Young-diagram inequalities for the SU(3) orthogonal-dimer chain

For each n ∈ ℤ, the sites aₙ, bₙ, cₙ and dₙ have three states (colours), P swaps two sites, and

H = Σₙ [2 [P(aₙ, bₙ) + P(aₙ, cₙ) + P(bₙ, dₙ) + P(cₙ, dₙ)] − P(bₙ, cₙ) − P(dₙ, aₙ₊₁)].

Bound the ground-state energy per cell, e, in exact rationals.

Bounds and percentage ranges are rounded outwards (lower ends down, upper ends up). The gap and percentages come from the printed bounds.

Averaged over n, let x = ⟨P(aₙ, bₙ) + P(aₙ, cₙ) + P(bₙ, dₙ) + P(cₙ, dₙ)⟩/4, y = ⟨P(bₙ, cₙ)⟩ and z = ⟨P(dₙ, aₙ₊₁)⟩, so that e = 8x − y − z. A block here is two groups of sites, with one coupling inside each and one between them. The sum P(A) of all swaps in a group equals Σ(column − row) over the boxes of its Young diagram, which has at most three rows and is written by row lengths. The swaps across are P(A; B) = P(A ∪ B) − P(A) − P(B), and α⊗β → γ gives the diagrams of A, B and A ∪ B. A block's lowest level, averaged over its images under the lattice's symmetries, is a linear inequality on the means, and a linear program combines these.

Single bonds give x ≥ −1, y ≤ 1 and z ≤ 1, so e ≥ −8 − 1 − 1 = −10.

Blocks of three sites:
- 2P(b₁, c₁; a₁) − P(b₁, c₁) is least for [11]⊗[1] → [111], at 2(−3 + 1) − (−1) = −3, tied with [2]⊗[1] → [21], so 4x − y ≥ −3 (the last optimum had −5).
Then e = 4x + (4x − y) − z ≥ −4 − 3 − 1 = −8. An optimal point is x = −1, y = −1, z = 1.

Blocks of four sites:
- P(a₁, d₁; b₁, c₁) is least for [11]⊗[2] → [211], at −2 + 1 − 1 = −2, tied with [2]⊗[11] → [211] and [2]⊗[2] → [22], so x ≥ −1/2 (was −1).
Then e = 4x + (4x − y) − z ≥ −2 − 3 − 1 = −6. An optimal point is x = −1/2, y = 1, z = 1. Such blocks of five or six gain nothing in x, y and z alone.

All two-group blocks of up to six among seven consecutive sites (ordered a₁, b₁, c₁, d₁, a₂, …), with 11 unknowns, stay at −6.

From above, take products of antisymmetrized blocks. A swap is −1 inside one, and between blocks its mean is the chance of equal colours. Periods of 1, 2 and 3 cells were searched.
- Single sites, repeated every cell: give colour 1 to a₁, d₁ and colour 2 to b₁, c₁. Then x = 0, y = 1 and z = 1, so e ≤ −2.
- Pairs, repeated every two cells: antisymmetrize a₁b₁ in colours {1, 2}, c₁d₁ in colours {1, 3}, a₂b₂ in colours {1, 3} and c₂d₂ in colours {1, 2}. Then x = (−4×1 + 4×1/4)/8 = −3/8, y = 1/4 and z = 1/2, so e ≤ −15/4 = −3.75.
- Up to three sites: nothing lower was found.

Numerically, weighted clusters of 9 sites certify e ≥ −5.768 (2 s for the best cluster tried), and a matrix-product state of bond dimension 32 certifies e ≤ −5.685 (6 s). The gap between the rational bounds −6 and −15/4 is 2.25, about 29% of the best upper bound's depth below the infinite-temperature energy of 2. By the numerical bounds, the rational lower bound's own error is 10 to 14% of that gap.

The matrix-product state has x = −0.490, y = 1.000 and z = 0.765 (uncertified). Its excess over −6, which includes its own error, is the sum of each inequality's slack times its multiplier:

inequality | slack | multiplier | product
x ≥ −1/2 | 0.010 | 4 | 0.040
4x − y ≥ −3 | 0.040 | 1 | 0.040
z ≤ 1 | 0.235 | 1 | 0.235

These products, from the rounded means, add up to 0.315.